Closed-walk bounds for the Γ-matrix Kitaev model on a 1/6-depleted square lattice, K = (1, 1, 1, 1)

Spins 3/2, each with five anticommuting Hermitian matrices Γ that square to 1, sit on an infinite square lattice with 1/6 of its sites removed. Its 2D cell has ten sites (A1, A2, B1, B2, C1 to C4, D1, D2), and C4(1,0) is C4 shifted by (1,0) cells. Each cell's 16 bonds form four symmetry classes:
class 1, K₁ = 1: A1–C3, A1–C4(1,0), A2–C1, A2–C2(−1,0) (making three-site paths)
class 2, K₂ = 1: B1–D1, B1–D2(1,−1), B2–D1(0,1), B2–D2 (making chains)
class 3, K₃ = 1: B1–C1, B1–C2, B2–C3, B2–C4 (making three-site paths)
class 4, K₄ = 1: A1–C1, A1–C2, A2–C3, A2–C4 (making three-site paths)
A site uses a different Γ for each of its bonds in H = Σ K ΓᵢΓⱼ. Bound the ground-state energy per site, e, without assuming a flux sector.

Bounds are rounded outwards (lower ones down, upper ones up). Gaps come from the printed bounds.

Kitaev's mapping turns H into free Majorana fermions with conserved bond signs uᵢⱼ = −uⱼᵢ = ±1. For the best signs, e = −⟨|ε|⟩/2, averaged over the eigenvalues ε of Mᵢⱼ = iKuᵢⱼ. Row sums show |ε| ≤ 4. The moments μₙ = ⟨εⁿ⟩ count closed walks, and odd loops cancel against their reverses. Let w₁, w₂, w₃ be the mean product of iu around these loops, from −1 (π flux) to 1:
w₁: A1–C1–B1–C2, two squares a cell
w₂: A1–C1–A2–C3, two squares a cell
w₃: A1–C2–B1–C1–A2–C3, four hexagons a cell
With ΣK² = 4 at A1, 4 at B1, 3 at C1 and 2 at D1,
  μ₂ = 16/5
  μ₄ = 92/5 + (8/5)w₁ + (8/5)w₂
  μ₆ = 616/5 + 24w₁ + 24w₂ + (24/5)w₃
  μ₈ = 4484/5 + 272w₁ + (1392/5)w₂ + (512/5)w₃ + 16v
where −1 ≤ v ≤ 1 averages the eight further loops a cell that 8 steps can trace.

Per cell, M maps the amplitudes of six C and D sites onto only four A and B sites, so 1/5 of the modes are zero in every sector. Leaving those out makes μ₀ = 4/5. Cauchy–Schwarz gives e ≥ −√(μ₀μ₂)/2 ≥ −0.8000. An even polynomial that touches t = |ε| from above at 3/2 and 5/2 uses more:
  17775 + 15244t² − 1328t⁴ + 64t⁶ − 30720t = (2t − 3)²(2t − 5)²(79 + 32t + 4t²) ≥ 0.
Averaging gives 30720⟨|ε|⟩ ≤ 232252/5 − (2944/5)w₁ − (2944/5)w₂ + (1536/5)w₃, which is at most 239676/5, at w₁ = −1, w₂ = −1 and w₃ = 1. So e ≥ −19973/25600 > −0.7802.

For a trial sector, take u = 1 along each bond as listed, but −1 on A2–C2(−1,0), B2–C3 and A1–C1, repeated in every cell. Then w₁ = −1, w₂ = −1 and w₃ = 1, and this sector has μ₄ = 76/5 and μ₆ = 80. Hölder's inequality gives e ≤ −√(μ₂³/μ₄)/2 ≤ −0.7341, and polynomials under |ε| of degree 8, 12, 16 and 60 give −0.7752, −0.7791, −0.7793 and −0.7793. An uncertified band sum is −0.7794.

Any even polynomial above |ε| on [0, 4] bounds e from below once every loop is given its worst flux. A linear program picks one of each degree, and Sturm's theorem checks it. An entry keeps the bound of an earlier polynomial, of the same or a lower degree, where that is higher. The last two columns describe the uncertified optimum, and like the gap they use the loop relations.
degree | loop types | e ≥ | with loop relations | relative gap to −0.7793 | touches at t | w₁, w₂, w₃
2 | 0 | −0.8000 | −0.8000 | 2.7% | 2.0 | –
4 | 2 | −0.7915 | −0.7915 | 1.6% | 1.9, 4.0 | −1, −1
6 | 3 | −0.7801 | −0.7801 | 0.10% | 1.5, 2.4 | −1, −1, 1
8 | 7 | −0.7801 | −0.7799 | 0.077% | 1.5, 2.4, 4.0 | −1, −1, 1
10 | 14 | −0.7801 | −0.7794 | 0.013% | 1.4, 2.0, 2.5 | −1, −1, 1
12 | 41 | −0.7801 | −0.7794 | 0.013% | 1.4, 2.0, 2.5, 4.0 | −1, −1, 1
14 | 85 | −0.7801 | −0.7794 | 0.013% | 1.4, 1.8, 2.2, 2.5 | −1, −1, 1
16 | 268 | −0.7801 | −0.7794 | 0.013% | 1.4, 1.8, 2.2, 2.5 | −1, −1, 1
The 15458 loop relations at degree 16 are among the linear inequalities that follow when two loops' signs fix that of a third.

The best lower bound is the table's entry for degree 10 with loop relations, from a separate polynomial that isn't printed. So −0.7794 ≤ e ≤ −0.7793. At degree 16 with the loop relations, w₁ ≥ −0.98 would force e ≥ −0.7791, so over 99% of those squares have π flux; and w₂ ≥ −0.98 would force e ≥ −0.7791, so over 99% of those squares have π flux; and w₃ ≤ 0.98 would force e ≥ −0.7791, so over 99% of those hexagons have zero flux.